Bose–Hubbard model on the fishbone chain at filling 1/2

Each site of the infinite fishbone chain (a backbone of A sites, each with two B sites hanging from it) holds any number of bosons, n = b†b. An A site (1/3 of all) has 2 backbone bonds and 2 side bonds, and a B site has 1 side bond.
H = −Σ_backbone K_ij − ½ Σ_side K_ij + Σ u_i, with K_ij = b_i†b_j + h.c. and u = 4n(n − 1).
Bound e, the lowest energy per site at mean density ⟨n⟩ = 1/2.

Bounds and percentage ranges are rounded outwards (lower ends down, upper ends up). Gaps and other percentages come from the printed numbers.

Anderson's bound writes H as a sum of overlapping cluster Hamiltonians h, each at least its lowest level. A chemical potential handles the density: replacing u by v = u + 0.2n shifts e by 0.1. Each h conserves N = Σ n, so small N can be diagonalized (levels at or near the minimum are rounded down, to certified floors). For the tail of large N, h is bounded by a sum of one-site floors, since ±K_ij ≤ n_i + n_j.
A backbone bond has h = −K₁₂ + (1/3)(v₁ + v₂). On |1, 1⟩, |2, 0⟩ (symmetrized) it is [2/15, −2; −2, 2.8]. For N = 0…2 the lowest levels are 0, −0.933, −0.9371. For whole n the floor is (4/3)n² − (34/15)n ≥ 2n − 3.2 on each end, so h ≥ 2N − 6.4, which is at least −0.4 from N = 3 on.
A side bond, from A to B, has h = −½K₁₂ + (1/6)v₁ + v₂. On |0, 2⟩, |1, 1⟩, |2, 0⟩ it is [8.4, −½√2, 0; −½√2, 7/30, −½√2; 0, −½√2, 1.4]. For N = 0…2 the lowest levels are 0, −0.3903, −0.148. For whole n the floor is (2/3)n² − (17/15)n ≥ n − 1.6 on A and 4n² − 4.3n ≥ n − 1.3 on B, so h ≥ N − 2.9, which is at least 0.1 from N = 3 on.
So e ≥ −0.1 + 1/3 × (−0.9371) + 2/3 × (−0.3903) ≥ −0.673.

For the star of bonds around an A site, let h be 0.7u at the centre, plus the mean of 0.3u + 0.31n − K over its 2 backbone neighbours, plus the mean of 2u + 0.62n − K over its 2 side neighbours. For N = 0…7 the lowest levels are 0, −0.893, −1.1487, −1.147, −0.893, −0.308, 0.75, 2.21. For whole n the floor is 2.8n² − 4.8n ≥ 2.1n − 4.1 on the centre, 0.6n² − 0.945n ≥ 2.1n − 3.735 on each of 2 tips and 4n² − 4.19n ≥ 2.1n − 2.29 on each of 2 tips, so h ≥ 2.1N − 16.15, which is at least 0.65 from N = 8 on. The stars add up to H with u replaced by u + 0.31n, so e ≥ −0.155 + 1/3 × (−1.1487) ≥ −0.538.

Trial states bound e from above. The best Gutzwiller product of one-site states that was found has probabilities P(0), P(1), … ≈ 0.405, 0.554, 0.040, 0.001, <0.001, … with |⟨b⟩| = 0.69 on A, and 0.570, 0.429, 0.001, <0.001, … with |⟨b⟩| = 0.53 on B. From its unrounded amplitudes, on-site energy 0.12 and hopping −0.565 give e ≤ −0.445. Products of clusters of 2 and 1 sites, holding 1/2 of the backbone bonds, give −0.455. Matrix-product states of bond dimension 2, 4, 8 and 12 give −0.485, −0.490, −0.491 and −0.491.

In the table, a cluster's bonds first have equal weights within a class, each with its share of its ends. Then each u, n and bond gets its own weight. The chemical potential is optimized for every entry. Sectors up to the listed N (lower for a row's smaller clusters) are certified one by one, on symmetric states, which hold the lowest level by Perron–Frobenius. A double star is a bond and every bond that touches it. Gaps from the reweighted bounds to −0.491 are relative to T = 0.605, the size of the hopping energy in the matrix-product state.
clusters | sites | N ≤ | states in the largest sector | e ≥ (equal) | e ≥ (reweighted) | gap | seconds
bonds | 2, 2 | 24 | 25 | −0.672 | −0.667 | 29% | 0.1
stars | 5 | 8 | 175 | −0.542 | −0.538 | 7.8% | 0.2
sections 2 sites long | 6 | 9 | 364 | −0.545 | −0.545 | 8.9% | 0.1
double stars | 8, 5 | 11 | 6036 | −0.528 | −0.513 | 3.6% | 1
sections 3 sites long | 9 | 13 | 23660 | −0.516 | −0.514 | 3.8% | 3

Once averaged over the lattice's symmetries, a state has the same ⟨n⟩, ⟨u⟩ and ⟨K⟩ throughout each class, and reweighting exploits that. The optimum of the equally weighted double stars has these uncertified averages (leaving out a cluster whose bonds' best weights are nearly 0, where any missing share lies):
part | averages | its best share of the class's u or K
α: 2 A sites of degree 4 | ⟨n⟩ = 0.65, ⟨u⟩ = 0.30 | 0.85
β: 2 A sites of degree 1 | ⟨n⟩ = 0.67, ⟨u⟩ = 0.30 | 0.14
γ: 4 B sites of degree 1 | ⟨n⟩ = 0.40, ⟨u⟩ = 0.01 | 0.99
1 backbone bond α–α | ⟨K⟩ = 0.94 | 0.53
2 backbone bonds α–β | ⟨K⟩ = 1.09 | 0.46
4 side bonds α–γ | ⟨K⟩ = 0.82 | 0.99
After reweighting, ⟨u⟩ = 0.32 on A sites, ⟨u⟩ = 0.01 on B sites, ⟨K⟩ = 1.06 on backbone bonds and ⟨K⟩ = 0.82 on side bonds. Leaving the weights of n, of u or of the bonds unoptimized gives −0.517, −0.523 or −0.525. With all weights free, also making equivalent sites agree on every P(n) up to n = 4 adds nothing visible. Thus −0.513 ≤ e ≤ −0.491, and the Gutzwiller bound is too high by 7.6% to 12% of T.

With the hopping scaled by s, using reweighted double stars:
s | e ≥ | Gutzwiller e ≤ | its largest |⟨b⟩|
1/4 | −0.107 | −0.089 | 0.55
1/2 | −0.228 | −0.193 | 0.60
3/4 | −0.364 | −0.311 | 0.65
5/4 | −0.677 | −0.594 | 0.74
3/2 | −0.853 | −0.756 | 0.78
2 | −1.239 | −1.118 | 0.84
As e is concave in s, the true hopping energy at s = 1 is at least (−0.853 + 0.491)/0.5 = −0.724 and at most (−0.491 + 0.228)/0.5 = −0.526.